A ring of 19 squares around 1/10 of a flux quantum

A B C D ·
E F ○ G H
I ○ ○ ○ J
K L ○ M N
O P Q R S

A flux f = 1/10 threads the hole ○, and the lettered unit squares are field-free, with Neumann walls. Bound the lowest eigenvalue λ₁ of the continuum magnetic Laplacian.

Bounds, including those on the difference between two levels, are rounded outwards (lower ones down, upper ones up). Gaps and that difference come from the printed bounds.

For an upper bound, let ψ have constant modulus, and let its phase change only across the strips from the hole to the outside: C, I, J and Q of length 1; BF, DG, EF, GH, KL, LP, MN and MR of length 2. They cross at right angles in F, G, L and M, and add like resistors, to Σ1/length = 8, so λ₁ ≤ (π/5)²/(19×8) ≤ 0.00260.

From below, split ψ into its means on the squares and a remainder, which costs at least π². That gives 1/λ₁ ≤ 1/a + 1/π², where a is the lowest level of the squares' graph Laplacian, with the phase π/5 on PQ. Less 0.00159, that matrix has these Gaussian pivots:

square | neighbours | diagonal | pivot
A | B E | 1.99841 | 1.998
B | A C F | 2.99841 | 2.498
C | B D | 1.99841 | 1.598
D | C G | 1.99841 | 1.373
E | A F I | 2.99841 | 2.361
F | B E | 1.99841 | 0.765
G | D H | 1.99841 | 1.196
H | G J | 1.99841 | 1.162
I | E K | 1.99841 | 1.136
J | H N | 1.99841 | 1.120
K | I L O | 2.99841 | 2.104
L | K P | 1.99841 | 1.523
M | N R | 1.99841 | 1.998
N | J M S | 2.99841 | 1.597
O | K P | 1.99841 | 1.372
P | L O Q | 2.99841 | 1.083
Q | P R | 1.99841 | 1.075
R | M Q S | 2.99841 | 1.363
S | N R | 1.99841 | 0.00014

All 19 are positive, so a > 0.00159 and λ₁ ≥ 0.00158. On Crouzeix–Raviart triangles of diameter h:

h | edges | Liu's bound | linear Ritz | gap/Ritz | time
1 | 130 | 0.00181 | 0.00232 | 22% | 10 ms
1/2 | 488 | 0.00192 | 0.00212 | 9.4% | 30 ms
1/4 | 1888 | 0.001971 | 0.002051 | 3.9% | 60 ms
1/8 | 7424 | 0.001993 | 0.002025 | 1.6% | 0.3 s

Given Liu's bound on a higher level, Lehmann–Goerisch with quartic elements encloses two.

f | graph bound | given | λ₁ | λ₂ | strips' bound
1/16 | 0.000623 | λ₃ ≥ 0.221 | 0.0007848 to 0.0007849 | 0.1678 to 0.1679 | π²/9728 ≤ 0.00102
1/10 | 0.00158 | λ₃ ≥ 0.233 | 0.002008 to 0.002009 | 0.1566 to 0.1567 | π²/3800 ≤ 0.00260
1/8 | 0.00248 | λ₃ ≥ 0.242 | 0.003137 to 0.003138 | 0.1488 to 0.1489 | π²/2432 ≤ 0.00406
1/4 | 0.00992 | λ₃ ≥ 0.291 | 0.01251 to 0.01252 | 0.1111 to 0.1112 | π²/608 ≤ 0.0163
3/8 | 0.0220 | λ₃ ≥ 0.341 | 0.02799 to 0.02800 | 0.07812 to 0.07814 | 9π²/2432 ≤ 0.0366
7/16 | 0.0295 | λ₃ ≥ 0.361 | 0.03776 to 0.03777 | 0.06392 to 0.06393 | 49π²/9728 ≤ 0.0498
1/2 | 0.0348 | λ₃ ≥ 0.37 | 0.04584 to 0.04586 | 0.05436 to 0.05437 | π²/152 ≤ 0.0650

At f = 1/2 they avoid crossing by 0.00850 to 0.00853, and the lower quartic state has these probabilities, in percent and uncertified (rounding makes the sum 99.9%):

 5.3  4.0  1.7  0.3    ·
 6.2  5.1    ○ <0.1  0.3
 8.0    ○    ○    ○  1.7
 9.5  9.7    ○  5.1  4.0
10.0  9.5  8.0  6.2  5.3